Bazley's projection for a perturbed oscillator on the line

(a) A particle on the line has H = −d²/dx² + V with V = V₀ + P, V₀ = x²/4 and P = 6/(x⁴ + 1) (ħ²/2m = 1). E₀ is its lowest energy. Bound E₀ from below using only matrix elements of 1/P.
(b) As in (a), with P = 6/(x⁴ + 2).

Bounds are rounded outwards (lower ones down, upper ones up). Gaps and percentages come from the rounded numbers as printed.

(a) The ground state has no node, so work among even states. By symmetry all formulas are written for x > 0.

With V₀ alone the levels are eₙ = (1/2)(4n + 1), so E₀ ≥ 1/2. As P > 0, Cauchy–Schwarz gives P ≥ Σ|φᵢ⟩(M⁻¹)ᵢⱼ⟨φⱼ| over the first few eigenfunctions, with Mᵢⱼ = (φᵢ, φⱼ/P). This leaves all other levels unmoved. Here 1/P = x⁴/6 + 1/6. In units of ‖φ₀‖², integrals are averages over e^(−x²/2), with ⟨xⁿ⁺²⟩/⟨xⁿ⟩ = n + 1.

Start with φ₀ = e^(−x²/4):
  M₀₀ = ⟨1/6 + x⁴/6⟩ = 1/6 + 1/2 = 2/3
The lowest level moves to 1/2 + 3/2 = 2, which is under e₁ = 5/2 and so bounds E₀.

Add φ₁ = (1 − x²)e^(−x²/4), of energy 5/2 and squared norm 2:
  M₀₁ = ⟨1/6 − x²/6 + x⁴/6 − x⁶/6⟩ = 1/6 − 1/6 + 1/2 − 5/2 = −2
  M₁₁ = ⟨1/6 − x²/3 + x⁴/3 − x⁶/3 + x⁸/6⟩ = 1/6 − 1/3 + 1 − 5 + 35/2 = 40/3
On this span the operator is diag(e) + M⁻¹diag(‖φ‖²) = [[71/22, 9/11], [9/22, 61/22]]. Its characteristic equation 44E² − 264E + 379 = 0 has no root below 2.378, which is under e₂ = 9/2 and so bounds E₀.

Add φ₂ = (1 − 2x² + x⁴/3)e^(−x²/4), of energy 9/2 and squared norm 8/3:
  M₀₂ = ⟨1/6 − x²/3 + 2x⁴/9 − x⁶/3 + x⁸/18⟩ = 1/6 − 1/3 + 2/3 − 5 + 35/6 = 4/3
  M₁₂ = ⟨1/6 − x²/2 + 5x⁴/9 − 5x⁶/9 + 7x⁸/18 − x¹⁰/18⟩ = 1/6 − 1/2 + 5/3 − 25/3 + 245/6 − 105/2 = −56/3
  M₂₂ = ⟨1/6 − 2x²/3 + 17x⁴/18 − 8x⁶/9 + 43x⁸/54 − 2x¹⁰/9 + x¹²/54⟩ = 1/6 − 2/3 + 17/6 − 40/3 + 1505/18 − 210 + 385/2 = 496/9
On this span the operator is diag(e) + M⁻¹diag(‖φ‖²) = [[1121/286, 216/143, 6/13], [108/143, 446/143, 3/13], [9/52, 9/52, 60/13]]. Its characteristic equation 1144E³ − 13332E² + 49706E − 58197 = 0 has no root below 2.378, which is under e₃ = 13/2 and so bounds E₀.

Upper bound. Take ψ = (1 + x⁴)φ with φ = e^(−x²/3), where the prefactor cancels the denominator of P. Averaging over the normalized φ², ⟨xⁿ⁺²⟩/⟨xⁿ⟩ = 3(n + 1)/4, so ⟨x²⟩ = 3/4, ⟨x⁴⟩ = 27/16, ⟨x⁶⟩ = 405/64, ⟨x⁸⟩ = 8505/256 and ⟨x¹⁰⟩ = 229635/1024. Then
  norm = ⟨x⁸ + 2x⁴ + 1⟩ = 8505/256 + 27/8 + 1 = 9625/256
  kinetic = ⟨4x¹⁰/9 − 16x⁸/3 + 152x⁶/9 − 16x⁴/3 + 4x²/9⟩ = 25515/256 − 2835/16 + 855/8 − 9 + 1/3 = 15889/768
  potential = ⟨x¹⁰/4 + x⁶/2 + 6x⁴ + x²/4 + 6⟩ = 229635/4096 + 405/128 + 81/8 + 3/16 + 6 = 309411/4096
and E₀ ≤ (15889/768 + 309411/4096)/(9625/256) < 2.560.

So 2.378 ≤ E₀ ≤ 2.560, a gap of 9.4% of the shift that P causes (1.93). Numerically (uncertified) E₀ ≈ 2.4310. On the same scale the lower bounds 0.500, 2.000, 2.378 and 2.378 miss it by 100%, 22%, 2.7% and 2.7%, and the upper by 6.7%.

(b) With V₀ alone the levels are eₙ = (1/2)(4n + 1), so E₀ ≥ 1/2. Here 1/P = x⁴/6 + 1/3.

Start with φ₀ = e^(−x²/4):
  M₀₀ = ⟨1/3 + x⁴/6⟩ = 1/3 + 1/2 = 5/6
The lowest level moves to 1/2 + 6/5 = 17/10, which is under e₁ = 5/2 and so bounds E₀.

Add φ₁ = (1 − x²)e^(−x²/4), of energy 5/2 and squared norm 2:
  M₀₁ = ⟨1/3 − x²/3 + x⁴/6 − x⁶/6⟩ = 1/3 − 1/3 + 1/2 − 5/2 = −2
  M₁₁ = ⟨1/3 − 2x²/3 + x⁴/2 − x⁶/3 + x⁸/6⟩ = 1/3 − 2/3 + 3/2 − 5 + 35/2 = 41/3
On this span the operator is diag(e) + M⁻¹diag(‖φ‖²) = [[625/266, 72/133], [36/133, 725/266]]. Its characteristic equation 532E² − 2700E + 3329 = 0 has no root below 2.111, which is under e₂ = 9/2 and so bounds E₀.

Add φ₂ = (1 − 2x² + x⁴/3)e^(−x²/4), of energy 9/2 and squared norm 8/3:
  M₀₂ = ⟨1/3 − 2x²/3 + 5x⁴/18 − x⁶/3 + x⁸/18⟩ = 1/3 − 2/3 + 5/6 − 5 + 35/6 = 4/3
  M₁₂ = ⟨1/3 − x² + 17x⁴/18 − 11x⁶/18 + 7x⁸/18 − x¹⁰/18⟩ = 1/3 − 1 + 17/6 − 55/6 + 245/6 − 105/2 = −56/3
  M₂₂ = ⟨1/3 − 4x²/3 + 31x⁴/18 − 10x⁶/9 + 22x⁸/27 − 2x¹⁰/9 + x¹²/54⟩ = 1/3 − 4/3 + 31/6 − 50/3 + 770/9 − 210 + 385/2 = 500/9
On this span the operator is diag(e) + M⁻¹diag(‖φ‖²) = [[41189/15826, 6984/7913, 2064/7913], [3492/7913, 46777/15826, 1392/7913], [774/7913, 1044/7913, 72813/15826]]. Its characteristic equation 63304E³ − 643116E² + 2078102E − 2120361 = 0 has no root below 2.13, which is under e₃ = 13/2 and so bounds E₀.

Upper bound. Take ψ = (2 + x⁴)φ with φ = e^(−x²/2), where the prefactor cancels the denominator of P. Averaging over the normalized φ², ⟨xⁿ⁺²⟩/⟨xⁿ⟩ = (n + 1)/2, so ⟨x²⟩ = 1/2, ⟨x⁴⟩ = 3/4, ⟨x⁶⟩ = 15/8, ⟨x⁸⟩ = 105/16 and ⟨x¹⁰⟩ = 945/32. Then
  norm = ⟨x⁸ + 4x⁴ + 4⟩ = 105/16 + 3 + 4 = 217/16
  kinetic = ⟨x¹⁰ − 8x⁸ + 20x⁶ − 16x⁴ + 4x²⟩ = 945/32 − 105/2 + 75/2 − 12 + 2 = 145/32
  potential = ⟨x¹⁰/4 + x⁶ + 6x⁴ + x² + 12⟩ = 945/128 + 15/8 + 9/2 + 1/2 + 12 = 3361/128
and E₀ ≤ (145/32 + 3361/128)/(217/16) = 563/248 < 2.271.

So 2.130 ≤ E₀ ≤ 2.271, a gap of 8.5% of the shift that P causes (1.65). Numerically (uncertified) E₀ ≈ 2.1490. On the same scale the lower bounds 0.500, 1.700, 2.111 and 2.130 miss it by 100%, 27%, 2.3% and 1.2%, and the upper by 7.4%.